Casimir inequalities for a spin-(½, 3/2) Heisenberg strip with two sites and five squares per cell

Each cell n ∈ ℤ has spins aₙ and bₙ of lengths ½ and 3/2 (ħ = 1), and

H = Σₙ [aₙ·bₙ + aₙ·aₙ₊₁ + bₙ·bₙ₊₁ + bₙ·aₙ₊₂].

Bound the ground-state energy per cell, e, in exact rationals by adding angular momenta.

Bounds and percentage ranges are rounded outwards (lower ends down, upper ends up), but a fraction's decimal after ≈ is rounded to the nearest. The gap and percentages come from the printed bounds.

Averaged over n, let x = ⟨aₙ·bₙ + bₙ·aₙ₊₂⟩/2, y = ⟨aₙ·aₙ₊₁⟩ and z = ⟨bₙ·bₙ₊₁⟩, so that e = 2x + y + z. A block here is two groups of spins, with one coupling inside each and one between them. The pairs in a group of total length A add up to [A(A + 1) − Σs(s + 1)]/2, and groups of lengths A ≥ B have a scalar product in [−B(A + 1), AB]. A block's lowest level, averaged over its images under the lattice's symmetries, is a linear inequality on the means, and a linear program combines these.

Single bonds give x ≥ −5/4, y ≥ −3/4 and z ≥ −15/4, so e ≥ −5/2 − 3/4 − 15/4 = −7.

Blocks of three spins:
- a₃·(b₁ + b₃) ≥ −½×(3 + 1), so x ≥ −1 (the last optimum had −5/4).
- a₁·(b₁ + a₂) ≥ −½×(2 + 1), so x + y ≥ −3/2 (was −2).
- b₂·(b₁ + b₃) ≥ −3/2×(3 + 1), so z ≥ −3 (was −15/4).
Then e = x + (x + y) + z ≥ −1 − 3/2 − 3 = −11/2 = −5.5. An optimal point is x = −1, y = −1/2, z = −3.

Blocks of four spins:
- a₂·(a₁ + b₂ + a₃) ≥ −½×(5/2 + 1), so x + 2y ≥ −7/4 (was −2).
- a₃·(b₁ + a₂ + b₃) ≥ −½×(7/2 + 1), so 2x + y ≥ −9/4 (was −5/2).
- b₂·(b₁ + a₂ + b₃) ≥ −3/2×(7/2 + 1), so x + 2z ≥ −27/4 (was −7).
Then e = (1/6)(x + 2y) + (2/3)(2x + y) + (1/2)(x + 2z) ≥ −7/24 − 3/2 − 27/8 = −31/6 ≈ −5.1667. An optimal point is x = −11/12, y = −5/12, z = −35/12.

Blocks of five spins:
- a₃·(b₁ + a₂ + b₃ + a₄) ≥ −½×(4 + 1), so x + y ≥ −5/4 (was −4/3).
- b₂·(b₁ + a₂ + b₃ + a₄) ≥ −3/2×(4 + 1), so x + z ≥ −15/4 (was −23/6).
Then e = (x + y) + (x + z) ≥ −5/4 − 15/4 = −5. An optimal point is x = −3/4, y = −1/2, z = −3. Such blocks of six gain nothing in x, y and z alone.

All two-group blocks of up to six among seven consecutive spins (ordered a₁, b₁, a₂, …), with 10 unknowns, stay at −5.

From above, take products of blocks in which two groups at full length are coupled to their least total spin. The projection theorem gives the moments, and a bond between blocks has their product. Periods of 1, 2, 3 and 4 cells were searched.
- Single spins, repeated every two cells: point a₁, b₂ up and b₁, a₂ down. Then x = −3/4, y = −1/4 and z = −9/4, so e ≤ −4.
- Pairs: nothing lower was found.
- Up to four spins, repeated every four cells: couple b₁ + a₂ + b₃ (spin 7/2) with a₃ to total spin 3, pointing down, so that, for example, ⟨a₂·a₃⟩ = −9/28, ⟨b₁·a₃⟩ = −27/28, ⟨aᶻ₂⟩ = −27/56, ⟨bᶻ₁⟩ = −81/56 and ⟨aᶻ₃⟩ = 3/8; couple b₂ + b₄ + a₅ (spin 7/2) with a₄ to total spin 3, pointing up, so that, for example, ⟨b₂·a₄⟩ = −27/28, ⟨a₄·a₅⟩ = −9/28, ⟨bᶻ₂⟩ = 81/56, ⟨aᶻ₅⟩ = 27/56 and ⟨aᶻ₄⟩ = −3/8. Then x = (−4×2187/3136 − 4×27/28)/8 = −5211/6272, y = (−729/3136 − 2×9/28 − 9/64)/4 = −1593/6272 and z = −6561/3136, so e ≤ −513/128 ≈ −4.0078.

Numerically, weighted clusters of 9 spins certify e ≥ −4.967 (0.6 s for the best cluster tried), and a matrix-product state of bond dimension 32 certifies e ≤ −4.759 (1 s). The gap between the rational bounds −5 and −513/128 is 0.992, about 21% of |e| ≈ 4.759. By the numerical bounds, the rational lower bound's own error is 3 to 25% of that gap.

The matrix-product state has x = −0.892, y = −0.297 and z = −2.677 (uncertified). Its excess over −5, which includes its own error, is the sum of each inequality's slack times its multiplier:

inequality | slack | multiplier | product
x + y ≥ −5/4 | 0.061 | 1 | 0.061
x + z ≥ −15/4 | 0.181 | 1 | 0.181

These products, from the rounded means, add up to 0.242.

With coupling J on the z bonds, e = 2x + y + Jz. The inequalities above give:

J | optimal x, y, z | e ≥
0 to 1 | −1, −1/4, −11/4 | −9/4 − (11/4)J
1 to 4 | −3/4, −1/2, −3 | −2 − 3J